Closed-walk bounds for the Γ-matrix Kitaev model on a modulated square lattice, K = (3, 1)

Spins 3/2, each with five anticommuting Hermitian matrices Γ that square to 1, sit on an infinite square lattice with a periodic pattern of couplings. Its 2D cell has four sites (A, B1, B2, C), and B1(0,−1) is B1 shifted by (0,−1) cells. Each cell's eight bonds form two symmetry classes:
class 1, K₁ = 3: A–B1, A–B1(0,−1), A–B2, A–B2(1,0) (making a connected net)
class 2, K₂ = 1: B1–C, B1–C(1,0), B2–C, B2–C(0,−1) (making a connected net)
A site uses a different Γ for each of its bonds in H = Σ K ΓᵢΓⱼ. Bound the ground-state energy per site, e, without assuming a flux sector.

Bounds are rounded outwards (lower ones down, upper ones up), and any percentage after “over” down. Gaps come from the printed bounds.

Kitaev's mapping turns H into free Majorana fermions with conserved bond signs uᵢⱼ = −uⱼᵢ = ±1. For the best signs, e = −⟨|ε|⟩/2, averaged over the eigenvalues ε of Mᵢⱼ = iKuᵢⱼ. Row sums show |ε| ≤ 12. The moments μₙ = ⟨εⁿ⟩ count closed walks, and odd loops cancel against their reverses. Let w₁, w₂, w₃ be the mean product of iu around these loops, from −1 (π flux) to 1:
w₁: A–B1–C–B2, four squares a cell
w₂: A–B1–A(0,1)–B2(0,1)–C–B2, four hexagons a cell
w₃: A–B2–C–B1–C(1,0)–B2(1,0), four hexagons a cell
With ΣK² = 36 at A, 20 at B1 and 4 at C,
  μ₂ = 20
  μ₄ = 892 + 72w₁
  μ₆ = 46280 + 6480w₁ + 972w₂ + 108w₃
  μ₈ = 2565748 + 504288w₁ + 128304w₂ + 13104w₃ + 49072v
where −1 ≤ v ≤ 1 averages the 36 further loops a cell that 8 steps can trace.

Cauchy–Schwarz gives e ≥ −√μ₂/2 ≥ −2.2361. An even polynomial that touches t = |ε| from above at 3 and 7 uses more:
  53361 + 9223t² − 137t⁴ + t⁶ − 42000t = (t − 3)²(t − 7)²(121 + 20t + t²) ≥ 0.
Averaging gives 42000⟨|ε|⟩ ≤ 161897 − 3384w₁ + 972w₂ + 108w₃, which is at most 166361, at w₁ = −1, w₂ = 1 and w₃ = 1. So e ≥ −166361/84000 > −1.9805.

For a trial sector, take u = 1 along each bond as listed, but −1 on A–B1(0,−1) and B2–C, repeated in every cell. Then w₁ = −1, w₂ = 1 and w₃ = 1, and this sector has μ₄ = 820 and μ₆ = 40880. Hölder's inequality gives e ≤ −√(μ₂³/μ₄)/2 ≤ −1.5617, and polynomials under |ε| of degree 8, 12 and 60 give −1.7470, −1.8472 and −1.9149. An uncertified band sum is −1.9162.

Any even polynomial above |ε| on [0, 12] bounds e from below once every loop is given its worst flux. A linear program picks one of each degree, and Sturm's theorem checks it. The last two columns describe the uncertified optimum, and like the gap they use the loop relations.
degree | loop types | e ≥ | with loop relations | relative gap to −1.9149 | touches at t | w₁, w₂, w₃
2 | 0 | −2.2361 | −2.2361 | 17% | 4.5 | –
4 | 1 | −2.1433 | −2.1433 | 12% | 4.1, 12.0 | −1
6 | 3 | −1.9750 | −1.9750 | 3.1% | 2.6, 7.2 | −1, 1, 1
8 | 13 | −1.9698 | −1.9633 | 2.5% | 2.5, 7.0, 12.0 | −1, 1, 1
10 | 36 | −1.9532 | −1.9355 | 1.1% | 2.1, 5.8, 7.9 | −1, 1, 1
12 | 163 | −1.9532 | −1.9335 | 0.97% | 2.0, 5.7, 7.8, 12.0 | −1, 1, 1
The 10336 loop relations at degree 12 are among the linear inequalities that follow when two loops' signs fix that of a third.

The best lower bound is the table's entry for degree 12 with loop relations, from a separate polynomial that isn't printed. So −1.9335 ≤ e ≤ −1.9149. At degree 12 with the loop relations, w₁ ≥ −0.73 would force e ≥ −1.9141, so over 86% of those squares have π flux; and w₂ ≤ 0.59 would force e ≥ −1.9146, so over 79% of those hexagons have zero flux; and w₃ ≤ 0.51 would force e ≥ −1.9147, so over 75% of those hexagons have zero flux.